LiH³⁺ in a hard spheroid

Let r₁ and r₂ be the distances from z = −1 and z = 1 on the axis. An electron is kept to r₁ + r₂ < 3, with ψ = 0 on the boundary and H = −½∇² − 1/r₁ − 3/r₂, in atomic units. Enclose E, the lowest level with L_z = 0, in the 3D continuum.

Bounds are rounded outwards (lower ones down, upper ones up), as are the least and greatest ratios before they are added. Gaps come from the printed numbers.

Removing the wall and merging the charges gives E ≥ −8.

With ξ, η = (r₁ ± r₂)/2 and ψ = f(ξ)g(η), 2r₁r₂(H − ε)ψ/ψ = α(ξ) + β(η), where
  αf = (1 − ξ²)f″ − 2ξf′ − (2εξ² + 8ξ)f,
  βg = (η² − 1)g″ + 2ηg′ + (2εη² − 4η)g.
For positive f and g that vanish at the wall, min α + min β ≥ 0 proves E ≥ ε, and max α + max β ≤ 0 proves E ≤ ε, since (H − ε)ψ/ψ then has one sign (Barta). Put ξ = 1 + ½t in f and η = 1 − 2t in g, with derivatives in t from now on. When a quotient's numerator and denominator are expanded in t^j(1 − t)^(n − j), it is a weighted mean of the ratios of their coefficients.

At ε = −5:
  αf = −(4t + t²)f″ − (4 + 2t)f′ + (2 + 6t + 2.5t²)f, and a finite α needs f″(1) = −(6/5)f′(1),
  f = (1 − t)(11 − 10t + 5t² − t³) = 11 − 21t + 15t² − 6t³ + t⁴,
  α = (106 − 68t − 10.5t² + 23t³ + 6.5t⁴ − 2.5t⁵)/(11 − 10t + 5t² − t³),
  with ratios 106/11 ≈ 9.636, 462/45 ≈ 10.267, 777.5/75 ≈ 10.367, 643.5/64 ≈ 10.055, 279/28 ≈ 9.964, 54.5/5 ≈ 10.900.
  βg = −(t − t²)g″ − (1 − 2t)g′ − (14 − 48t + 40t²)g,
  g = 73 − 323t + 644t² − 732t³ + 497t⁴ − 190t⁵ + 32t⁶,
  β = (−699 + 4804t − 16988t² + 37344t³ − 53164t⁴ + 48944t⁵ − 28104t⁶ + 9136t⁷ − 1280t⁸)/(73 − 323t + 644t² − 732t³ + 497t⁴ − 190t⁵ + 32t⁶),
  with ratios −699/73 ≈ −9.575, −788/261 ≈ −3.019, −2932/427 ≈ −6.867, −2844/437 ≈ −6.508, −2054/302 ≈ −6.801, −1036/141 ≈ −7.348, −324/45 ≈ −7.200, −68/9 ≈ −7.556, −7/1 ≈ −7.000.
Since 9.63 − 9.58 > 0, E ≥ −5.

At ε = −2:
  αf = −(4t + t²)f″ − (4 + 2t)f′ − (4 − t²)f,
  f = (1 − t)(10 − 7t + 2t²) = 10 − 17t + 9t² − 2t³,
  α = (28 − 14t − 22t² − 7t³ + 2t⁴)/(10 − 7t + 2t²),
  with ratios 28/10 ≈ 2.800, 98/33 ≈ 2.970, 104/41 ≈ 2.537, 19/23 ≈ 0.826, −13/5 ≈ −2.600.
  βg = −(t − t²)g″ − (1 − 2t)g′ − (8 − 24t + 16t²)g,
  g = 50 − 185t + 320t² − 328t³ + 207t⁴ − 75t⁵ + 12t⁶,
  β = (−215 + 1030t − 2928t² + 6016t³ − 8633t⁴ + 8134t⁵ − 4704t⁶ + 1488t⁷ − 192t⁸)/(50 − 185t + 320t² − 328t³ + 207t⁴ − 75t⁵ + 12t⁶),
  with ratios −215/50 ≈ −4.300, −690/215 ≈ −3.209, −1738/425 ≈ −4.089, −1962/507 ≈ −3.870, −1473/392 ≈ −3.758, −788/198 ≈ −3.980, −250/64 ≈ −3.906, −48/12 ≈ −4.000, −4/1 ≈ −4.000.
Since 2.97 − 3.20 < 0, E ≤ −2.

Polynomials fitted to flatten α and β do better, and are checked exactly. Numerical solutions guide the fits and each ε. The ranges are taken at ε ≈ E, and gaps are relative to the free level's binding 9/2 for charge 3. Degrees 2 and 3 gave no enclosure.
degree | range of α | range of β | lower | upper | relative gap | seconds
4 | 0.16 | 1.9 | −5.8 | −2.2 | 0.80 | 0.2
6 | 5.7e-4 | 0.16 | −3.29 | −3.12 | 0.038 | 0.2
8 | 1.2e-7 | 0.0053 | −3.1828 | −3.1778 | 0.0011 | 0.2
11 | 3.8e-10 | 1.3e-5 | −3.180001 | −3.179988 | 2.9e-6 | 0.2
15 | 1.4e-14 | 1.3e-9 | −3.1799943271 | −3.1799943258 | 2.9e-10 | 0.2
α and β approach the separation constants 5.529 and −5.529 (uncertified).

Scaling the wall and both foci together:
focus's z | lower | upper
0.7 | −0.8069 | −0.8068
0.9 | −2.6456 | −2.6455
1 | −3.1800 | −3.1799
1.4 | −4.2284 | −4.2283